Boundary terms in a cluster bound for the spinless model with two repulsions on the body-centred cubic lattice at n = 1/2

Spinless fermions move on an infinite three-dimensional lattice. The bond vectors, in the lattice basis, are of two types:
  α: (1,0,0), (0,1,0), (0,0,1), (1,1,1), with t = 1, V = 6
  β (farther pairs): (1,1,0), (1,0,1), (0,1,1), with t = 0, V = 4.5
Each site has 14 bonds.

  H = Σ_bonds [−t T_ij + V q_i q_j],

with T_ij = c†_i c_j + h.c. and q_i = n_i − ½. There are n = 1/2 fermions per site, and e is the ground-state energy per site.

Take the cluster 000 001 011 012 101 111 112 122, with sites numbered 1 to 8 in that order. Sites are named by position, so 100 is the site at (1,0,0). Which equalities between the means of equivalent operators raise its lower bound on e most, starting from equal weights?

Bounds are rounded outwards (lower ones down, upper ones up). Gaps and percentages come from the printed numbers.

Averaging a ground state over the lattice's symmetries keeps its energy and gives equivalent terms equal means. So if a cluster operator h has the same total coefficient, for each type of term, as one cell of H, then e = ⟨h⟩, which is at least the lowest level λ of h over all sectors of particle number. Particle–hole symmetry makes a chemical potential unnecessary. A cluster's means refer to the lowest state of h, or to a mixture if there are several. The cluster has the bonds α 12 16 23 25 27 34 36 38 47 56 67 78, β 13 15 24 26 37 48 57 68. Equal weights give
  h = −(1/3)(T_12 + T_16 + T_23 + T_25 + T_27 + T_34 + T_36 + T_38 + T_47 + T_56 + T_67 + T_78) + 2(q_1 q_2 + q_1 q_6 + q_2 q_3 + q_2 q_5 + q_2 q_7 + q_3 q_4 + q_3 q_6 + q_3 q_8 + q_4 q_7 + q_5 q_6 + q_6 q_7 + q_7 q_8) + 1.6875(q_1 q_3 + q_1 q_5 + q_2 q_4 + q_2 q_6 + q_3 q_7 + q_4 q_8 + q_5 q_7 + q_6 q_8),
and e ≥ −3.9331. The largest sector has 70 states. Some of the means that should agree are (uncertified)
  T_12 0.336, T_23 0.151;
  q_1 q_2 −0.065, q_2 q_3 −0.047;
  q_1 q_3 −0.102, q_1 q_5 −0.118, q_2 q_6 −0.098.

Upper bounds come from trial states. Uncorrelated sites, filled at random, have energy 0. A Hartree–Fock state in a doubled cell (densities that differ by up to 0.94 on equivalent sites) gives e ≤ −2.8689. Separate rods holding 4/7 of the bonds, in matrix-product states of bond dimension 50, give e ≤ −2.2782. A gap is the distance from a lower bound to −2.8689, relative to the energy 2.8689 gained over the uncorrelated sites.

If operators F and G are equivalent in the lattice, a multiple of F − G may be added to h, and the best one forces ⟨F⟩ = ⟨G⟩. Below, operators are averaged over the permutations generated by (2 6)(4 8) and (1 4)(2 3)(5 8)(6 7). For the five types of operator whose means disagree most, among simple ones on up to three orbitals, imposing just the most violated relation gives
  T_12 − T_23, with mean 0.185: e ≥ −3.8790;
  q_1 T_57 − q_2 T_48, with mean 0.105: e ≥ −3.9074;
  q_2 T_37 − q_2 T_13, with mean 0.094: e ≥ −3.9026;
  q_2 q_6 − q_1 q_5, with mean 0.020: e ≥ −3.9085;
  q_2 q_3 − q_1 q_2, with mean 0.018: e ≥ −3.9133.
Each step below makes such trials and keeps the best, reoptimizing all coefficients. An arrow is a translation, and ~ another symmetry.
step | F | G | their sites | ⟨F⟩, ⟨G⟩ before | both after | lower bound | its rise as a share of the starting gap
1 | T_12 | T_23 | 000 001 ~ 001 011 | 0.336, 0.151 | 0.235 | −3.8790 | 5.1%
2 | q_2 q_6 | q_1 q_5 | 001 111 ~ 000 101 | −0.127, −0.181 | −0.132 | −3.7875 | 8.6%
3 | q_2 q_3 | q_1 q_2 | 001 011 ~ 000 001 | −0.036, −0.045 | −0.051 | −3.7704 | 1.6%
4 | q_2 T_15 | q_2 T_13 | 001 000 101 ~ 001 000 011 | 0.025, −0.025 | −0.005 | −3.7422 | 2.6%
5 | q_1 T_26 | q_2 T_15 | 000 001 111 ~ 001 000 101 | 0.022, −0.005 | −0.001 | −3.7138 | 2.7%
6 | q_2 T_37 | q_2 T_13 | 001 011 112 ~ 001 000 011 | 0.002, −0.001 | −0.0004 | −3.7128 | 0.1%
7 | q_1 T_37 | q_2 T_68 | 000 011 112 ~ 001 111 122 | 0.004, −0.002 | 0.002 | −3.7125 | 0.03%

At step 2 the largest mismatch, 0.122 between q_2 T_68 and q_2 T_48, would have gained 0.0145, against 0.0915 for the one kept. Steps 4, 5, 6 and 7 bring in operators that h did not contain. Rounded to three decimals, the final certificate adds to h
  0.537(T_12 − T_23) + 5.084(q_2 q_6 − q_1 q_5) + 4.973(q_2 q_3 − q_1 q_2) + 0.714(q_2 T_15 − q_2 T_13) + 1.299(q_1 T_26 − q_2 T_15) + 0.705(q_2 T_37 − q_2 T_13) + 0.12(q_1 T_37 − q_2 T_68).
With 0, 1, 2, … fermions the lowest levels are about 9.37, 0.31, −3.42, −3.712, −3.712, −3.712, −3.42, 0.31, 9.37. The proved minimum gives e ≥ −3.7125.

Optimizing the weights of H's terms imposes 4 relations and gives −3.7650. Whole families add to that:
family | more relations | lower bound | share of that gap closed
+ q_k T_ij | 7 | −3.7122 | 5.9%
+ the families on up to three orbitals together | 7 | −3.7122 | 5.9%
The single family's largest mismatch at the optimized weights is q_2 T_68 0.002 against q_2 T_48 −0.049.
The last row took 0.1 s from a warm start, and the seven chosen relations reach 99.9% of its gain over their starting point.

The gap 0.8433 of the best bound splits among the terms of H by the difference of their uncertified means:
term | coefficient per site | mean in the bound | in the best trial state | part of the gap
T_ij on α bonds | −4 | 0.18764 | 0.11338 | 0.297
q_i q_j on α bonds | 24 | −0.02854 | −0.22570 | −4.732
q_i q_j on β bonds | 13.5 | −0.16864 | 0.22231 | 5.278

Result: −3.7122 ≤ e ≤ −2.8689, a gap of 29%. The lower bound comes from adding the family q_k T_ij, by a separate certificate that is not shown.